Umbrella motion of 3-aminoisoxazole

Let x measure the pyramidal distortion at the N of NH₂ in 3-aminoisoxazole (SMILES Nc1ccon1), as mass-weighted distance from planarity along a relaxed path, in units of 0.87 √u Å. In cm⁻¹, on the whole line,

H = −22.3 d²/dx² + V, V = −2299.1x² + 2039.4x⁴.

V was fitted to MP2/def2-TZVP energies for |x| ≤ 1.0 (rms error 20 cm⁻¹); the rounded numbers define H. Bound the lowest even and odd levels, E₀ and E₁, and their difference δ. All claims are about this model, not about experiment.

Bounds, including derived ones and any figure marked "at most", are rounded outwards (lower ones down, upper ones up). Widths, ratios and the percentage come from the printed numbers.

V has minima of −648.0 at x = ±0.751, with harmonic quantum 640.4. A tangent to V as a function of x² is an oscillator that lies under it:

V ≈ −658 + 17.6584x² + 2039.4(x² − 0.568)².

Dropping the last term gives E₀ ≥ −639, from −658.0 + √(22.3·17.6584). That falls short of the best upper bound below by 97% of the zero-point energy, 289.1. The tangent at x² = 0.6 gives E₁ ≥ −562, from −734.2 + 3√(22.3·148.18).

Bazley and Fox keep part of what was dropped: R² ≥ RPR for any projector P. For that take

V = −5893.866 + 4634.86x² + 2039.4(x² − 1.7)².

Its oscillator has states |n⟩ at −5893.866 + 321.492(2n + 1), and R = x² − 1.7 has ⟨n|R|n⟩ = 0.03468(2n + 1) − 1.7 and ⟨n + 2|R|n⟩ = 0.03468√((n + 1)(n + 2)). The rest of V is 2039.4R². With P on the first N states of a given parity, only finitely many levels move. For N = 1, R|0⟩ = −1.665|0⟩ + 0.04905|2⟩, so the even block is

[83.5, −166.6; −166.6, −4281.5],

with lowest eigenvalue at least −4288; the first unmoved even level is −3000. The smaller of the two bounds E₀, and is still below the tangent bound. Upper ends in the table are Ritz values in the same N + 1 states.

N | E₀ | E₁ | δ | width/final δ | time
1 | [−4288, −85] | [−3649, −63] | [−3564, 4225] | 540 | 9 ms
2 | [−3012, −221] | [−2379, −242] | [−2158, 2770] | 340 | 7 ms
4 | [−572, −352] | [−351.4, −342.8] | [0, 230] | 16 | 8 ms
6 | [−359.52, −358.88] | [−344.62, −344.36] | [14.26, 15.16] | 0.062 | 10 ms
8 | [−358.9141, −358.9125] | [−344.3787, −344.3768] | [14.5338, 14.5373] | 0.00024 | 10 ms
10 | [−358.9126420, −358.9126344] | [−344.377033, −344.377017] | [14.535601, 14.535625] | 1.7×10⁻⁶ | 10 ms

The two brackets separate at N = 4. At N = 4 the lower bound on E₀ is off by at most 220 and the upper one by at most 7.0. The last row also gives E₂ in [54.001285, 54.001323] and E₃ in [242.54775, 242.54785]. Since E₀ < V(0) = 0, the ground state of 3-aminoisoxazole dips at planarity; the higher eigenvalues of the last row's matrices show that exactly 2 levels lie below the barrier. The splitting is 435.76 to 435.77 GHz. E₃ − E₂ is 13 times δ. The semiclassical estimate 640.4·exp(−2.409)/√(eπ) = 19.7, with the barrier integral at the harmonic level, is 1.36 times δ.

With the same V and other masses, and R chosen afresh for each:

change | kinetic coefficient | N | E₀ | δ | lower end/14.535601
D for H on the N of NH₂ | 12.6 | 12 | [−421.182, −421.181] | [2.2975, 2.2976] | 0.158
T for H on the N of NH₂ | 9.26 | 12 | [−451.113, −451.112] | [0.66313, 0.66314] | 0.0456

Gaps and ratios use the printed bounds unless stated. Intermediate decimals and uncertified values are each rounded from full precision. The final bounds are the row N = 10, and the worked block is the row N = 1.